Moment hierarchy for the spin-1/2 Heisenberg model on the bilayer Union Jack lattice, J = (1, 1, 1, 1)

Spins 1/2 sit on the infinite bilayer Union Jack lattice. Its 2D cell has four sites (A1, A2, B1, B2), and A1(1,0) is A1 shifted by (1,0) cells. Each cell's 14 bonds form four symmetry classes:
class 1, J₁ = 1: A1–A1(1,0), A1–A1(0,1), A2–A2(1,0), A2–A2(0,1) (in a layer, making separate nets)
class 2, J₂ = 1: A1–B1, A1–B1(−1,0), A1–B1(0,−1), A1–B1(−1,−1), A2–B2, A2–B2(−1,0), A2–B2(0,−1), A2–B2(−1,−1) (in a layer, making separate nets)
class 3, J₃ = 1: A1–A2 (rungs, making dimers)
class 4, J₄ = 1: B1–B2 (rungs, making dimers)
H = Σ J Sᵢ·Sⱼ counts each bond once, with ħ = 1. Bound the ground-state energy per site, e.

Bounds and proved ranges are rounded outwards (lower ends down, upper ends up), and a tiny safety margin can shift even round values. Gaps and percentages come from the printed numbers.

Let c₁, c₂, c₃, c₄ be the means of ⟨S·S⟩ over each class. Then e = c₁ + 2c₂ + 0.25 c₃ + 0.25 c₄. Squares give a first bound. Their four-spin terms cancel by S×S = iS, and an unbonded pair is given its extreme S·S.
Let S be A1's spin, and L₁ the sum over A1(1,0), A1(−1,0), A1(0,1), A1(0,−1), L₂ the sum over B1, B1(−1,0), B1(0,−1), B1(−1,−1) and L₃ the spin of A2. For U = −3.04 S − 0.27 L₁ − 0.3 L₂ − 0.5 L₃ + iS×(0.54 L₁ + 0.61 L₂ + L₃) and V = 1.52 + S·(0.54 L₁ + 0.61 L₂ + L₃),
  0 ≤ U†·U + V² = 9.2416 + 5.9832 S·L₁ + 6.6491 S·L₂ + 10.16 S·L₃ + 0.2916 L₁² + 0.6561 L₁·L₂ + 1.08 L₁·L₃ + 0.369075 L₂² + 1.215 L₂·L₃ + L₃².
On average S·L₁ = 4c₁, S·L₂ = 4c₂, S·L₃ = c₃, L₁² ≤ 6, L₁·L₂ ≤ 2 + 8c₂, L₁·L₃ ≤ 1, L₂² ≤ 6, L₂·L₃ ≤ 1 and L₃² = 0.75, so 23.9328 c₁ + 31.8452 c₂ + 10.16 c₃ ≥ −17.56285.
Let S be B1's spin, and L₂ the sum over A1, A1(1,0), A1(0,1), A1(1,1) and L₄ the spin of B2. For U = −2.53 S − 0.51 L₂ − 0.36 L₄ + iS×(L₂ + 0.74 L₄) and V = 1.26 + S·(L₂ + 0.74 L₄),
  0 ≤ U†·U + V² = 6.388275 + 8.1406 S·L₂ + 6.3504 S·L₄ + 1.0101 L₂² + 1.4772 L₂·L₄ + 0.5403 L₄².
On average S·L₂ = 4c₂, S·L₄ = c₄, L₂² ≤ 4 + 8c₁, L₂·L₄ ≤ 1 and L₄² = 0.75, so 8.0808 c₁ + 32.5624 c₂ + 6.3504 c₄ ≥ −12.3111.
Multiplying by 0.02461 and 0.03736 and adding gives e ≥ −0.89217 + R, with the remainder R = 0.10912 c₁ − 0.00025 c₂ − 0.00004 c₃ + 0.01275 c₄ (rounded away from zero). Since c₁ ≥ −3/4, c₂ ≤ 1/4, c₃ ≤ 1/4 and c₄ ≥ −3/4, R ≥ −0.09148. So e ≥ −0.9837.

Any state bounds e from above. These repeat a unit along the given cell vectors, perhaps with commuting or disjoint gates on top, so that interval arithmetic can evaluate them on the infinite lattice.
optimized unit | repeated by | e ≤
eight unentangled spins | (1,1) (1,−1) | −0.5 + 10⁻⁶
eight spins with 28 commuting gates exp(−iθSᶻSᶻ), one a bond, in local axes | (1,1) (1,−1) | −0.6292
one 16-site cluster | (2,−2) (1,1) | −0.6168
one 16-site cluster joined by four 4-site gates | (2,−2) (1,1) | −0.6515

The matrix ⟨P†Q⟩ over any list of operators is positive semidefinite in every state. A ground state averaged over symmetries keeps its energy, so entries can be equated under translations and 16 point operations, and many vanish or coincide by spin symmetries and time reversal. Optimizing over the remaining entries, or moments, is a semidefinite program, whose dual certificate is verified in interval arithmetic. Lists are centred on A1 and B1, with 1 included, and reach is the sum of an operator's sites' distances from the centre, in bonds. For example, with A1, A1(1,0), B1 as sites 0 to 2, the matrix's real part, summed over components, includes
P \ Q | S₀ | S₁ | S₂ | iS₀×S₁ | iS₀×S₂
S₀ | 3/4 | c₁ | c₂ | −c₁ | −c₂
S₁ | c₁ | 3/4 | c₂ | c₁ | 0
S₂ | c₂ | c₂ | 3/4 | 0 | c₂
iS₀×S₁ | −c₁ | c₁ | 0 | 3/8 − (1/2)c₁ | (1/2)c₂
iS₀×S₂ | −c₂ | 0 | c₂ | (1/2)c₂ | 3/8 − (1/2)c₂

rung | operators added (how many at each centre) | moments | e ≥ | relative gap to −0.6515 | uncertified c₁, c₂, c₃, c₄ | seconds
1 | Sᵢ to reach 1 (10+6) | 11 | −1.5001 | 130% | −0.375, −0.375, −0.750, −0.750 | <0.1
2 | Sᵢ to reach 2 (34+26) | 36 | −1.5001 | 130% | −0.376, −0.375, −0.750, −0.750 | <0.1
3 | Sᵢ·Sⱼ on bonds to reach 4 (81+61) | 199 | −1.0534 | 62% | −0.261, −0.244, −0.583, −0.631 | 0.1
4 | Sᵢ×Sⱼ on bonds to reach 3 (57+37) | 408 | −0.7605 | 17% | −0.168, −0.197, −0.343, −0.449 | 0.3
5 | rank-2 SᵢSⱼ on bonds to reach 3 (57+37) | 408 | −0.7605 | 17% | −0.168, −0.197, −0.343, −0.449 | 0.4
6 | products of spins two steps apart to reach 2 (156+78) | 1247 | −0.7392 | 13% | −0.155, −0.188, −0.353, −0.482 | 2
7 | three-spin products to reach 2 (144+40) | 1247 | −0.7326 | 12% | −0.156, −0.183, −0.355, −0.489 | 4
8 | Sᵢ to reach 4 (130+122); Sᵢ·Sⱼ on bonds to reach 5 (161+133); three-spin products to reach 3 (336+168) | 4266 | −0.7201 | 11% | −0.149, −0.180, −0.359, −0.490 | 49
Rank 2 is the symmetric traceless part of the tensor product, and pairs two steps apart get all three products. Three-spin products live on connected triples, as Sᵢ(Sⱼ·Sₖ) and Sᵢ·(Sⱼ×Sₖ). The levels of a square pyramid require 4c₁ + 4c₂ ≥ −2, but rungs 1, 2 and 3 have −3.000, −3.004 and −2.020. Rung 4 has −1.460. Here and below, a list inherits the bound of any list that it contains, where that is higher than its own solve gave.

Starting from rung 7's −0.7326, each group of operators is either dropped or extended by one shell, and the extensions' gains were used to choose rung 8:
operators | e ≥ if dropped | next reach (how many) | moments | e ≥ if extended
Sᵢ | −0.7462 | 3 (74+66) | 1631 | −0.7285
Sᵢ·Sⱼ on bonds | −0.7347 | 5 (161+133) | 1734 | −0.7310
Sᵢ×Sⱼ on bonds | −0.7456 | 4 (81+61) | 1557 | −0.7322
rank-2 SᵢSⱼ on bonds | −0.7327 | 4 (81+61) | 1557 | −0.7326
products of spins two steps apart | −0.7490 | 3 (324+198) | 2424 | −0.7290
three-spin products | −0.7392 | 3 (336+168) | 1941 | −0.7244
Dropping products of spins two steps apart costs most, 0.0164 or 20% of that rung's gap. Of the extensions that were run, that of three-spin products gains most, 0.0082 or 10% of that rung's gap. Adding Sᵢ·Sⱼ on bonds gained 0.4467 at first, but only 0.0021 of that is lost by dropping them now.

Rung 8 raises the −0.9837 worked out above to −0.7201, with a separate certificate that isn't printed. So −0.7201 ≤ e ≤ −0.6515, which is 0.1515 to 0.2201 below the unentangled state's −0.5. Diagonalizing 20 sites with periods (2,−1) (1,2) gives an uncertified −0.6477, which the upper bound rules out for the infinite lattice. Minimizing and maximizing a mean under rung 7 and e ≤ −0.6515 bounds it too.
symmetry-averaged mean | rung 8, uncertified | best trial state | proved range
c₁ | −0.149 | −0.100 | −0.336 to 0.146
c₂ | −0.180 | −0.175 | −0.318 to −0.031
c₃ | −0.359 | −0.364 | not run
c₄ | −0.490 | −0.442 | −0.736 to −0.089
S·S on A1–B2 (2 steps) | 0.119 | not run | −0.023 to 0.211
S·S on A1–A2(1,0) (2 steps) | 0.103 | not run | −0.230 to 0.237
S·S on A1–A2(1,1) (3 steps) | −0.185 | not run | −0.372 to 0.200
S·S on A1–B2(1,0) (3 steps) | 0.046 | not run | not run
S·S on A1–B2(1,1) (4 steps) | 0.081 | not run | not run

At other values of J₂, rung 7 and a state with commuting gates, its repeating unit and angles chosen afresh for each row, give these bounds, beside the rung's uncertified means:
J₂ | e ≥ | e ≤ | relative gap | c₁ | c₂ | c₃ | c₄ | S·S on A1–B2
0.25 | −0.6052 | −0.5692 | 6.3% | −0.32 | −0.02 | −0.34 | −0.74 | 0.02
0.5 | −0.6224 | −0.5719 | 8.8% | −0.31 | −0.05 | −0.35 | −0.71 | 0.04
0.75 | −0.6598 | −0.5764 | 14% | −0.25 | −0.11 | −0.36 | −0.63 | 0.08
1.25 | −0.8407 | −0.7270 | 16% | −0.04 | −0.25 | −0.34 | −0.38 | 0.15
1.5 | −0.9759 | −0.8602 | 13% | 0.05 | −0.29 | −0.32 | −0.30 | 0.17
2 | −1.2907 | −1.1713 | 10% | 0.16 | −0.33 | −0.28 | −0.24 | 0.18